Band minimum with anisotropic spin–orbit coupling, in a hexagonal lattice with plane group p6

A spin-½ particle in the infinite plane has H = p² + 0.6 p₁σy − 0.3 p₂σx + V, where p₁ and p₂ are the components of −i∇ along ∇x and across it (on the side of ∇y), and

V = 0.5 C₁ + 0.6 C₂
C₁ = cos(3x − y) + cos(2x − 3y) + cos(x + 2y)
C₂ = cos(3x − 2y) + cos(2x + y) + cos(x − 3y)

The coordinates are the phases bᵢ·r of the cell's reciprocal basis, so ∇² = ∂x² + ∂x∂y + ∂y², with energies in units of ħ²b₁²/2m. Reciprocal vectors G = (h, j) have integer entries, and |G|² = h² + hj + j². Bound its least energy E₁ over all Bloch vectors. Γ is the point k = 0.

Bounds are rounded outwards (lower ones down, upper ones up), and squared distances are rounded up. Percentages come from the printed numbers.

Term by term V ≥ −(0.5×3 + 0.6×3) = −3.3, and subdividing the cell proves V ≥ v = −1.66. First bound E₀, the least energy of p² + V, whose eigenfunction is positive and so fully symmetric.

function | t = p² | mean square
f₁ = 1 | 0 | 1
f₂ = cos x + cos y + cos(x − y) | 1 | 3/2
f₃ = cos(2x − y) + cos(x − 2y) + cos(x + y) | 3 | 3/2
f₄ = cos(3x − y) + cos(2x − 3y) + cos(x + 2y) | 7 | 3/2
f₅ = cos(3x − 2y) + cos(2x + y) + cos(x − 3y) | 7 | 3/2
f₆ = cos(4x − 2y) + cos(2x − 4y) + cos(2x + 2y) | 12 | 3/2
f₇ = cos 4x + cos 4y + cos(4x − 4y) | 16 | 3/2
f₈ = cos(5x − y) + cos(4x − 5y) + cos(x + 4y) | 21 | 3/2
f₉ = cos 5x + cos 5y + cos(5x − 5y) | 25 | 3/2
f₁₀ = cos(6x − 3y) + cos(3x − 6y) + cos(3x + 3y) | 27 | 3/2
f₁₁ = cos(6x − 4y) + cos(4x + 2y) + cos(2x − 6y) | 28 | 3/2

C₁f₁ = f₄
C₂f₁ = f₅
Vf₁ = 0.5 f₄ + 0.6 f₅
C₁f₅ = (1/2) f₂ + (1/2) f₃ + (1/2) f₆ + (1/2) f₇ + (1/2) f₉ + (1/2) f₁₀
C₂f₅ = (3/2) f₁ + f₅ + f₈ + (1/2) f₁₁
Vf₅ = 0.9 f₁ + 0.25 f₂ + 0.25 f₃ + 0.6 f₅ + 0.25 f₆ + 0.25 f₇ + 0.6 f₈ + 0.25 f₉ + 0.25 f₁₀ + 0.3 f₁₁

Orthogonal to f₁ and f₅, p² + V ≥ t + v ≥ 1 − 1.66 = −0.66. So E = −0.669 is a lower bound if the Schur complement of p² + V − E on f₁ and f₅ is nonnegative. Each other function lowers that by at most the product of its couplings over t + v − E, which leaves [[a, b], [b, c]], with
a = 0.669 − 0.375/6.009 ≥ 0.6065
c = 12.4035 − 0.09375/0.009 − 0.09375/2.009 − 0.09375/11.009 − 0.09375/15.009 − 0.54/20.009 − 0.09375/24.009 − 0.09375/26.009 − 0.135/27.009 ≥ 1.8859
b = 0.9
As a > 0 and ac ≥ b², E₀ ≥ −0.669. From above, f₁ + u f₅ has energy (1.8 u + 11.4 u²)/(1 + 1.5 u²), and u = −0.078 gives E₀ ≤ −0.070. More functions give −0.12233 ≤ E₀ ≤ −0.12232.

Without V the least energy is min [p² − 0.6 |p|] = −0.09, so E₁ ≥ −1.7500. Multiplying the minimizing spinor plane wave by that eigenfunction gives E₁ ≤ E₀ − 0.09 ≤ −0.2123. Completing squares, H = (p₁ + 0.3σy)² + (p₂ − 0.15σx)² − 0.1125 + V. A gauge field, even a matrix one, can't bring the kinetic energy below that of the spinor's modulus, so this diamagnetic inequality gives E₁ ≥ E₀ − 0.1125 ≥ −0.2349. Or give a share s of p² to the spin terms and the rest to V, and add the two parts' least energies. These rows include the best of s = 0.1, 0.2, …, 0.9:

s | spin part ≥ | lattice part ≥ | E₁ ≥
0.3 | −0.3000 | −0.1708 | −0.4708
0.5 | −0.1800 | −0.2326 | −0.4126
0.7 | −0.1286 | −0.3645 | −0.4931

V's symmetries that keep the two axes, with the spin turned to match, and time reversal leave 1/2 of the zone, a quadrilateral with corners (2/3, −1/3), (1/3, 1/3), (1/3, −2/3) and (−1/3, 2/3). Keep 374 spinor waves, and use H ≥ p² − 0.6 |p| − 1.66 on the rest, with |p| ≥ |G| − max |k|, in a Schur complement at energy 0.4, to get a lower matrix. Cut the domain into cells, and let μ be the lower matrix's least eigenvalue at k, which is at most the lowest band there. For any point c, μ − |k − c|² is concave in k, so its least value at the corners bounds the whole cell. With rounded entries, eight triangles give E₁ ≥ −0.2239:

corners | μ there | c | squared distance to c | least difference
(1/6, 1/6), (−1/6, 1/3), (−1/3, 2/3) | −0.1966, −0.1301, −0.1109 | (0, 0.33) | 0.0273, 0.0273, 0.1123 | −0.2239
(1/6, 1/6), (0, 0), (−1/6, 1/3) | −0.1966, −0.1268, −0.1301 | (0.13, 0.17) | 0.0013, 0.0679, 0.0663 | −0.1979
(1/6, 1/6), (1/3, 1/3), (−1/3, 2/3) | −0.1966, −0.1109, −0.1109 | (0, 0.33) | 0.0273, 0.1123, 0.1123 | −0.2239
(1/3, −1/6), (0, 0), (1/6, 1/6) | −0.1966, −0.1268, −0.1966 | (0.25, 0) | 0.0209, 0.0625, 0.0209 | −0.2175
(1/2, −1/2), (1/3, −2/3), (0, 0) | −0.0780, −0.1109, −0.1268 | (0.16, −0.32) | 0.0868, 0.0902, 0.0768 | −0.2036
(2/3, −1/3), (1/3, −1/6), (1/6, 1/6) | −0.1109, −0.1966, −0.1966 | (0.33, 0) | 0.1123, 0.0273, 0.0273 | −0.2239
(2/3, −1/3), (1/3, 1/3), (1/6, 1/6) | −0.1109, −0.1109, −0.1966 | (0.33, 0) | 0.1123, 0.1123, 0.0273 | −0.2239
(2/3, −1/3), (1/2, −1/2), (0, 0) | −0.1109, −0.0780, −0.1268 | (0.32, −0.16) | 0.0902, 0.0868, 0.0768 | −0.2036

Ritz's value at about (0.300, 0), found by the bisection below, gives E₁ ≤ −0.213126. The slack is the distance to the best upper bound, as a share of E₀ − E₁ ≈ 0.0908. Now bisect the worst cell repeatedly, each half keeping its parent's bound if that is better. Here the corner values and distances aren't rounded.

method | E₁ ≥ | slack | time
diamagnetic | −0.2349 | 24% | –
sharing, s = 0.5 | −0.4126 | 220% | –
two triangles | −0.4442 | 254% | 0.6 s
eight triangles | −0.2236 | 12% | 2.3 s
30 triangles | −0.213145 | 0.021% | 10 s
120 triangles | −0.213127 | 0.0011% | 40 s

So −0.213127 ≤ E₁ ≤ −0.213126. At Γ the band is at least −0.1268, so the minimum isn't there. The spin terms gain between 1.00 and 1.01 times what they do without V. At other couplings:

spin–orbit terms times | E₀ − E₁ | without V | a near-best k
0.5 | [0.0227, 0.0228] | 0.0225 | (0.15, 0)
1 | [0.0907, 0.0909] | 0.0900 | (0.30, 0)
1.5 | [0.2042, 0.2043] | 0.2025 | (0.45, 0)